Energy bounds for the spin-½ Heisenberg–Ising chain with silver-mean bonds

An infinite chain has spins Sₙ of length ½ (ħ = 1). A bond of type A adds 0.5 Sₙ·Sₙ₊₁ to H, and one of type B adds SᶻₙSᶻₙ₊₁. The letters are those of the infinite word that A → AAB, B → A generates. Bound the ground-state energy per site, e.

Bounds are rounded outwards (lower ones down, upper ones up). Gaps come from the printed bounds.

The word begins AABAABAAABAABAAABAABAABA. The letter counts transform by [[2, 1], [1, 0]], with leading eigenvalue 1 + √2, so A and B have frequencies √2/2 and (2 − √2)/2. Counting longer words in the substituted ones gives theirs likewise. Share each term equally among the windows of three spins that hold it. H is the sum of the windows' operators, so e is at least the mean of their lowest levels.

bonds | frequency | operator | lowest level
AA | −1 + √2 | 0.25 S₁·S₂ + 0.25 S₂·S₃ | −0.25
AB | (2 − √2)/2 | 0.25 S₁·S₂ + 0.5 Sᶻ₂Sᶻ₃ | −(1 + 2√2)/16 ≈ −0.2393
BA | (2 − √2)/2 | 0.5 Sᶻ₁Sᶻ₂ + 0.25 S₂·S₃ | −(1 + 2√2)/16 ≈ −0.2393

So e ≥ −0.2438.

On four spins equal shares give −0.2491. Shares may depend on the word, if they still add up along the chain. These optimized and rounded ones do better:

bonds | frequency | operator | lowest level
AAA | (−4 + 3√2)/2 | 0.15 S₁·S₂ + 0.2 S₂·S₃ + 0.15 S₃·S₄ | −(5 + 2√7)/40 ≈ −0.2573
AAB | (2 − √2)/2 | 0.15 S₁·S₂ + 0.35 S₂·S₃ + 0.5 Sᶻ₃Sᶻ₄ | −0.3440
ABA | (2 − √2)/2 | 0 | 0
BAA | (2 − √2)/2 | 0.5 Sᶻ₁Sᶻ₂ + 0.35 S₂·S₃ + 0.15 S₃·S₄ | −0.3440

So e ≥ −0.2328.

On five spins equal shares give −0.2342. These optimized and rounded ones do better:

bonds | frequency | operator | lowest level
AAAB | (−4 + 3√2)/2 | 0.06 S₁·S₂ + 0.12 S₂·S₃ + 0.16 S₃·S₄ + 0.14 Sᶻ₄Sᶻ₅ | −0.1911
AABA | (2 − √2)/2 | 0.12 S₁·S₂ + 0.22 S₂·S₃ + 0.36 Sᶻ₃Sᶻ₄ + 0.06 S₄·S₅ | −0.2612
ABAA | (2 − √2)/2 | 0.06 S₁·S₂ + 0.36 Sᶻ₂Sᶻ₃ + 0.22 S₃·S₄ + 0.12 S₄·S₅ | −0.2612
BAAA | (−4 + 3√2)/2 | 0.14 Sᶻ₁Sᶻ₂ + 0.16 S₂·S₃ + 0.14 S₃·S₄ + 0.06 S₄·S₅ | −0.1984
BAAB | 3 − 2√2 | 0.14 Sᶻ₁Sᶻ₂ + 0.1 S₂·S₃ + 0.1 S₃·S₄ + 0.14 Sᶻ₄Sᶻ₅ | −(6 + √86)/100 ≈ −0.1527

So e ≥ −0.2265.

From above, cut the chain into blocks in symmetrized ground states, so that cut bonds average to zero. For example, open blocks have ground energies −0.375 for A, −0.250 for B, −0.808 for AAA, −0.703 for AAB and −0.809 for ABA. Optimized cuts give e ≤ −0.170 for blocks of up to 2 spins, −0.189 for 4, −0.197 for 6, −0.201 for 8, −0.204 for 10, −0.206 for 12 and −0.208 for 14. With up to six, the main blocks are AAABA (25% of the spins), AABAA (25%) and BAAAB (23%). After 8 substitutions A and B become blocks of 1393 and 577 spins that tile the chain with the frequencies of A and B. On them, matrix-product states of bond dimension 16 have energies of at most −302.47 and −125.23, so the mean energy over the mean length gives e ≤ −0.2171.

In the optimized lower bounds below, each window may pass to the next any operator on their common spins, which can beat the shares printed above. A gap is the distance to −0.2171, as a fraction of |e| ≈ 0.2171.

spins | words | equal shares | gap | optimized | gap | time
3 | 3 | −0.2438 | 12% | −0.2438 | 12% | 0.09 s
4 | 4 | −0.2491 | 15% | −0.232 | 6.9% | 0.2 s
5 | 5 | −0.2342 | 7.9% | −0.2228 | 2.6% | 0.4 s
6 | 6 | −0.235 | 8.2% | −0.2213 | 1.9% | 0.7 s
7 | 7 | −0.230 | 5.9% | −0.2198 | 1.2% | 7 s

Hence −0.2198 ≤ e ≤ −0.2171. The lower bound comes from the optimized windows of seven spins in this table, by a separate certificate that is not printed.